Delsarte–Yudin bounds for 44 particles on the sphere S⁵ with the flat-topped repulsion exp(−(r/1.2)⁸)

N = 44 classical particles lie on the unit sphere in ℝ⁶, and r is the chord between two. The energy E sums exp(−(r/1.2)⁸) over all 946 pairs, and E₀ is its minimum. Particles may coincide.

Bounds are rounded outwards (lower ones down, upper ones up). Gaps and the slack on the trial come from the printed bounds, and shares of the slack are rounded so that they add up.

Write exp(−(r/1.2)⁸) as f(t), with t = x·y = 1 − r²/2. The zonal polynomials of S⁵ are P₁ = t, P₂ = (6t² − 1)/5, P₃ = (8t³ − 3t)/5, P₄ = (80t⁴ − 48t² + 3)/35, P₅ = (24t⁵ − 20t³ + 3t)/7, … By the addition theorem, each structure factor S_k = 1 + (1/22) Σ_pairs P_k(t) is a sum of squares. For h = Σ c_k P_k,
E = 968 c₀ − 22 h(1) + Σ_pairs (f − h) + 22 Σ_(k≥1) c_k S_k,
so E₀ ≥ 968 c₀ − 22 h(1) if h ≤ f and c₁, c₂, … ≥ 0. Numerically f = 0.236 + 0.702 P₁ + 0.671 P₂ − 0.110 P₃ − 0.695 P₄ − 0.316 P₅ + 0.385 P₆ + … The negative P₃ term rules out h = f.

Linear programs find h, and interval arithmetic proves h ≤ f. The dual optimum (uncertified) gives a particle w partners at each contact point t, and its first negative S_k shows the least degree worth trying next.
degree | t (w) with w ≥ 0.01 | f(t) | lower bound | next S_k ≤ −0.002 (k ≤ 14) | seconds
1 | −0.023 (43) | 0.017 | 16.0 | S₂ = −7.6 | 0.04
2 | −1 (4.3), 0.036 (36.7), 1 (2) | <10⁻¹², 0.04, 1 | 76.08 | S₃ = −2.1 | 0.01
3 | −1 (3.7), 0 (36.7), 1 (2.7) | <10⁻¹², 0.024, 1 | 78.19 | – | 0.03

The best of 300 descents puts the particles on 12 sites, to within r = 0.02: 8 sites holding 4 and 4 sites holding 3. Pairs of sites lie at t = −1.000 (×4), −0.999 (×2), −0.017 (×6), −0.009 (×16), −0.0002 (×12), 0.0003 (×4), 0.009 (×16), 0.018 (×6). Its S_k start 0.041, 0.036, 0.13, 10, 0.086, 5.6. Its verified energy gives 78.19 ≤ E₀ ≤ 79.28. Relative to the upper bound, the gap is 80% at degree 1, 4.0% at 2 and 1.4% at 3.

A short certificate is exactly
h = 0.1034 + 0.413 P₁ + 0.396 P₂ + 0.087 P₃,
with h ≤ f proved on 15 subintervals. It has h(1) = 0.9994 against f(1) = 1, so E₀ ≥ 78.10. Its slack on the trial is 1.18. From unrounded values, the S_k supply 79.9% of that, including S₁ (31.7%), S₂ (26.9%) and S₃ (21.3%). The table shares out the rest, assigning the trial's pairs to the nearest local minimum of f − h.
t | P₁, P₂, P₃ | f | h | pairs | share of slack
−1 | −1, 1, −1 | <10⁻¹² | −0.0006 | 80 | 4.7%
0.0001 | 0.0001, −0.2, −6×10⁻⁵ | 0.0242 | 0.0242 | 806 | 12.3%
1 | 1, 1, 1 | 1.0000 | 0.9994 | 60 | 3.1%

The same h gives E₀ ≥ 0.0517N² − 0.4997N for every N.
N | lower | trial's sites × occupancy | upper
42 | 70.21 | 6×4 + 6×3 | 71.46
43 | 74.10 | 7×4 + 5×3 | 75.45
44 | 78.10 | 8×4 + 4×3 | 79.28
45 | 82.20 | 9×4 + 3×3 | 83.23
46 | 86.41 | 1×5 + 8×4 + 3×3 | 88.07

Must particles come close? If all pairs have r ≥ r₀, h ≤ f is only needed there, and degree 14 gives E ≥ 78.33 for r₀ = 0.05, E ≥ 78.75 for r₀ = 0.1 and E ≥ 80.49 for r₀ = 0.2. The last exceeds the upper bound, so every ground state has a pair with r < 0.2.